The three lowest ³P° levels of C⁴⁺, with all forces screened at κ = 0.03

Two electrons move in continuous space around a fixed nucleus of charge 6. In atomic units,
H = p₁²/2 + p₂²/2 − 6exp(−0.03r₁)/r₁ − 6exp(−0.03r₂)/r₂ + exp(−0.03r₁₂)/r₁₂.
The ³P° sector has L = 1, odd parity and antisymmetry in the positions of 1 and 2. Its continuum starts at E∞, the screened 1s energy of C⁵⁺. Enclose its lowest levels E₁ ≤ E₂ ≤ E₃, relative to the binding energies Bₖ = E∞ − Eₖ, taking the bound on E₄ from a homotopy.

Bounds and the final ranges are rounded outwards (lower ends down, upper ends up), but Ritz values along the path to the nearest. Gaps, shortfalls and margins come from the printed numbers, unless stated otherwise.

The start. Dropping exp(−0.03r₁₂)/r₁₂ leaves H(0), two electrons in −6exp(−0.03r)/r. Counting nodes in interval arithmetic gives −17.82067277 ≤ E∞ ≤ −17.82067276. Every other orbital lies above −4.4, and twice that exceeds E∞, so below E∞ one electron stays in 1s. Screening raises a level by between 0 and 0.18:
orbital | Coulomb | screened ≥ | Coulomb + 0.18
2p | −4.500000 | −4.322232 | −4.320000
3p | −2.000000 | −1.825554 | −1.820000
4p | −1.125000 | −0.954941 | −0.945000
5p | −0.720000 | −0.555425 | −0.540000
6p | −0.500000 | −0.341856 | −0.320000
7p | −0.367347 | −0.216401 | −0.187347
8p | −0.281250 | −0.138124 | −0.101250
9p | −0.222222 | −0.087490 | −0.042222
Adding E∞, the lowest ³P° levels of H(0) are at least −22.1430 (1s2p), −19.6463 (1s3p), −18.7757 (1s4p), −18.3761 (1s5p), −18.1626 (1s6p), −18.0371 (1s7p), −17.9588 (1s8p) and −17.9082 (1s9p).

The homotopy. H(t) = H(0) + t exp(−0.03r₁₂)/r₁₂ increases with t, so a lower bound on a level holds for all later t. Each step picks a t at which level j is still under the known bound ρ on level j + 1, and bounds level j by Temple's inequality, Eⱼ ≥ ⟨H⟩ − σ²/(ρ − ⟨H⟩), for a function of 156 terms with variance σ². It starts from H(0)'s level 6, and rounds each bound down:
t | known | ⟨H(t)⟩ | σ² | new
1 | E₆ ≥ −18.0371 | −18.04260 | 7.49e-6 | E₅ ≥ −18.044
1 | E₅ ≥ −18.044 | −18.19134 | 6.04e-5 | E₄ ≥ −18.1918
So the index falls from 6 to 4, and that level's Ritz value at t = 1 is −18.1917.

The lowest Ritz values along the path, in the homotopy's space of 156 terms:
t | E₁ | E₂ | E₃ | E₄ | E₅
0 | −22.1429 | −19.6462 | −18.7756 | −18.3761 | −18.1625
0.25 | −21.8164 | −19.4998 | −18.6951 | −18.3267 | −18.1302
0.5 | −21.4993 | −19.3588 | −18.6179 | −18.2795 | −18.0995
0.75 | −21.1919 | −19.2230 | −18.5439 | −18.2345 | −18.0703
1 | −20.8945 | −19.0928 | −18.4732 | −18.1917 | −18.0426

Temple and Lehmann. Take the bound on E₄ as ρ = −18.1918. No level lies between E₃ and ρ, so (H − E₃)(H + 18.1918) ≥ 0. Any ψ with ⟨H⟩ < −18.1918 and variance σ² then gives E₃ ≥ ⟨H⟩ − σ²/(−18.1918 − ⟨H⟩). Temple's bound uses the third Rayleigh–Ritz function, and Lehmann's the function that maximizes the right-hand side, among
ψ = [w₂P(Ω) + w₁P(Ω − 2)] exp(−6r₁ − 1.6r₂) + w₂P(Ω − 2) exp(−9r₁ − 9r₂) − (1 ↔ 2),
where wⱼ = xⱼ + iyⱼ, and each P(n) is any polynomial of degree n in r₁, r₂, r₁₂ (absent for n < 0). The table gives the Ritz upper bound, that function's variance, the two lower bounds, and the gap from Lehmann to Ritz.
Ω | terms | Ritz | σ² | Temple | Lehmann | gap/B₃ | seconds
1 | 4 | −1.79 | 149 | – | – | – | 0.06
2 | 12 | −18.327 | 0.736 | −23.8 | −19.13 | 1.2 | 0.2
3 | 28 | −18.459 | 0.153 | −19.04 | −18.525 | 0.10 | 0.4
4 | 55 | −18.4723 | 0.0168 | −18.533 | −18.4771 | 0.0074 | 0.8
5 | 96 | −18.47319 | 0.00146 | −18.4784 | −18.47375 | 8.6e-4 | 2
6 | 154 | −18.473245 | 1.03e-4 | −18.47362 | −18.473302 | 8.7e-5 | 5
Up to Ω = 1 the Ritz value exceeds −18.1918, so no lower bound is given. Interval arithmetic certifies −18.473302 ≤ E₃ ≤ −18.473245, and the upper bound gives the scale B₃ ≈ 0.6526.

A certificate of 10 terms:
ψ = (1 − 0.88r₂ + 0.047r₁₂ − 0.26r₂² − 0.026r₁₂² + 0.16r₂³ + 0.0065r₂r₁₂²) w₂ exp(−6r₁ − 1.6r₂) + (−0.032 + 0.02r₂) w₁ exp(−6r₁ − 1.6r₂) + (0.59r₁₂) w₂ exp(−9r₁ − 9r₂) − (1 ↔ 2)
has ⟨H⟩ ≈ −18.4508 and σ² ≈ 0.0231. Subtracting 0.0231/0.259 gives E₃ ≥ −18.540, which is 0.10 B₃ short of the upper bound. Refitting without each term in turn, with unrounded coefficients, multiplies the shortfall by 5.3, 2.7, 1.2, 1.8, 1.2, 9.9, 1.2, 1.5, 1.3, 1.4.

Uncertified moments of three trial functions for E₃, where a cusp is the mean logarithmic slope of ψ at contact:
function | Ritz, Ω = 2 | Lehmann, Ω = 2 (mostly level 2) | Ritz, Ω = 6
⟨r₁⟩ = ⟨r₂⟩ | 1.698 | 1.387 | 2.402
⟨r₁₂⟩ | 3.168 | 2.543 | 4.564
⟨1/r₁₂⟩ | 0.5349 | 0.5106 | 0.3042
cusp in r₁ (Kato's value: −6) | −5.979 | −6.000 | −6.000

Level 2. The lower bound on E₃, rounded down, now serves as ρ = −18.474, with
ψ = [w₂P(Ω) + w₁P(Ω − 2)] exp(−6r₁ − 2.2r₂) + w₂P(Ω − 2) exp(−9r₁ − 9r₂) − (1 ↔ 2).
Ω | terms | Ritz | σ² | Temple | Lehmann | gap/B₂ | seconds
1 | 4 | −18.86 | 0.742 | −20.8 | −20.7 | 1.4 | 0.07
2 | 12 | −19.073 | 0.238 | −19.48 | −19.156 | 0.065 | 0.3
3 | 28 | −19.0917 | 0.0228 | −19.129 | −19.0969 | 0.0041 | 0.4
4 | 55 | −19.09271 | 0.00207 | −19.0961 | −19.09350 | 6.2e-4 | 0.9
5 | 96 | −19.092757 | 1.38e-4 | −19.09299 | −19.092844 | 6.8e-5 | 2
6 | 154 | −19.0927590 | 1.10e-5 | −19.092777 | −19.0927687 | 7.6e-6 | 5
At Ω = 2, by the unrounded values, Lehmann gives up about 0.013 in ⟨H⟩ to cut σ² from 0.238 to 0.0553. So −19.0927687 ≤ E₂ ≤ −19.0927590, and the upper bound gives the scale B₂ ≈ 1.272.

A certificate of 9 terms:
ψ = (1 − 0.66r₂ + 0.077r₁₂ − 0.14r₁r₂ + 0.14r₁r₁₂ − 0.026r₁₂² − 0.19r₂³ + 0.098r₁r₂² − 0.098r₁r₂r₁₂) w₂ exp(−6r₁ − 2.2r₂) − (1 ↔ 2)
has ⟨H⟩ ≈ −19.0899 and σ² ≈ 0.0128. Subtracting 0.0128/0.6159 gives E₂ ≥ −19.111, which is 0.014 B₂ short of the upper bound. Refitted without each term in turn, the shortfall grows by factors of 30, 11, 2.0, 1.3, 1.3, 1.7, 61, 1.3, 1.3.

What mattered for E₂. With the space at Ω = 5 restricted in one way at a time, the unrounded bounds lie this far from the unrounded Ritz value at Ω = 6, in units of B₂:
restriction | terms | Ritz above | Lehmann below
full space | 96 | 1.2e-6 | 6.6e-5
without exp(−9r₁ − 9r₂) | 76 | 4.8e-6 | 4.0e-4
no r₁₂ in P | 41 | 3.5e-4 | 0.019
even powers of r₁₂ in P | 60 | 5.7e-5 | 0.0094
P linear in r₁₂ | 68 | 5.5e-6 | 8.9e-4
P quadratic in r₁₂ | 84 | 1.4e-6 | 1.1e-4
only the factor w₂ | 76 | 1.4e-6 | 8.3e-5

Level 1. The lower bound on E₂, rounded down, now serves as ρ = −19.1, with
ψ = [w₂P(Ω) + w₁P(Ω − 2)] exp(−6r₁ − 4.2r₂) + w₂P(Ω − 2) exp(−9r₁ − 9r₂) − (1 ↔ 2).
Ω | terms | Ritz | σ² | Temple | Lehmann | gap/B₁ | seconds
0 | 1 | −19.71 | 12.2 | −40 | −40 | 6.6 | 0.04
1 | 4 | −20.71 | 2.40 | −22.3 | −21.30 | 0.19 | 0.06
2 | 12 | −20.875 | 0.735 | −21.29 | −20.918 | 0.014 | 0.2
3 | 28 | −20.8930 | 0.0931 | −20.945 | −20.8960 | 9.8e-4 | 0.5
4 | 55 | −20.89442 | 0.00739 | −20.8986 | −20.89461 | 6.2e-5 | 1
5 | 96 | −20.894500 | 5.06e-4 | −20.89479 | −20.894518 | 5.9e-6 | 2
6 | 154 | −20.8945045 | 2.67e-5 | −20.894520 | −20.8945062 | 5.5e-7 | 5
At Ω = 2, by the unrounded values, Lehmann gives up about 0.028 in ⟨H⟩ to cut σ² from 0.735 to 0.122. So −20.8945062 ≤ E₁ ≤ −20.8945045, and the upper bound gives the scale B₁ ≈ 3.074.

A certificate of 8 terms:
ψ = (1 + 1.9r₂ + 0.27r₁₂ − 0.38r₁r₂ + 0.4r₁r₁₂ + 1.9r₂³) w₂ exp(−6r₁ − 4.2r₂) + (−0.068 + 0.15r₁₂) w₁ exp(−6r₁ − 4.2r₂) − (1 ↔ 2)
has ⟨H⟩ ≈ −20.8865 and σ² ≈ 0.0323. Subtracting 0.0323/1.7865 gives E₁ ≥ −20.905, which is 0.0034 B₁ short of the upper bound. Refitted without each term in turn, the shortfall grows by factors of 33, 28, 3.5, 1.6, 1.6, 30, 1.3, 1.4.

Where the slack in E₁ is. By quadrature, each range of the larger distance holds these shares of the Ritz function's probability and variance:
max(r₁, r₂) | probability at Ω = 5 | σ² at Ω = 2 | σ² at Ω = 5
below 0.08 | < 0.1% | 6.3% | 24.4%
0.08 to 0.3 | 1.6% | 54.7% | 33.4%
0.3 to 1 | 57.7% | 26.4% | 18.0%
1 to 3 | 40.7% | 12.6% | 21.5%
above 3 | < 0.1% | < 0.1% | 2.7%

What the starting level buys:
start at t = 0 | steps in t | E₄ ≥ | margin over E₃'s upper bound, in B₃
E₄ ≥ −18.3761 | none | −18.3761 | 0.15
E₅ ≥ −18.1626 | 1 | −18.1922 | 0.43
E₆ ≥ −18.0371 | 1, 1 | −18.1918 | 0.43
E₇ ≥ −17.9588 | 0.935, 1, 1 | −18.1918 | 0.43
E₈ ≥ −17.9082 | 0.865, 1, 1, 1 | −18.1918 | 0.43

What follows. One unit of energy is about 27.211 eV, and the approximate values come from the lower ends. The last 2 columns show how far each lower bound falls short of the best upper one, divided by that level's scale.
k | Bₖ | ≈ Bₖ in eV | H(0) | Lehmann
1 | 3.0738317 to 3.0738335 | 83.6 | 0.41 | 5.5e-7
2 | 1.2720862 to 1.2720960 | 34.6 | 0.44 | 7.6e-6
3 | 0.652572 to 0.652630 | 17.8 | 0.46 | 8.7e-5
The fourth ³P° level is bound by at most 0.38.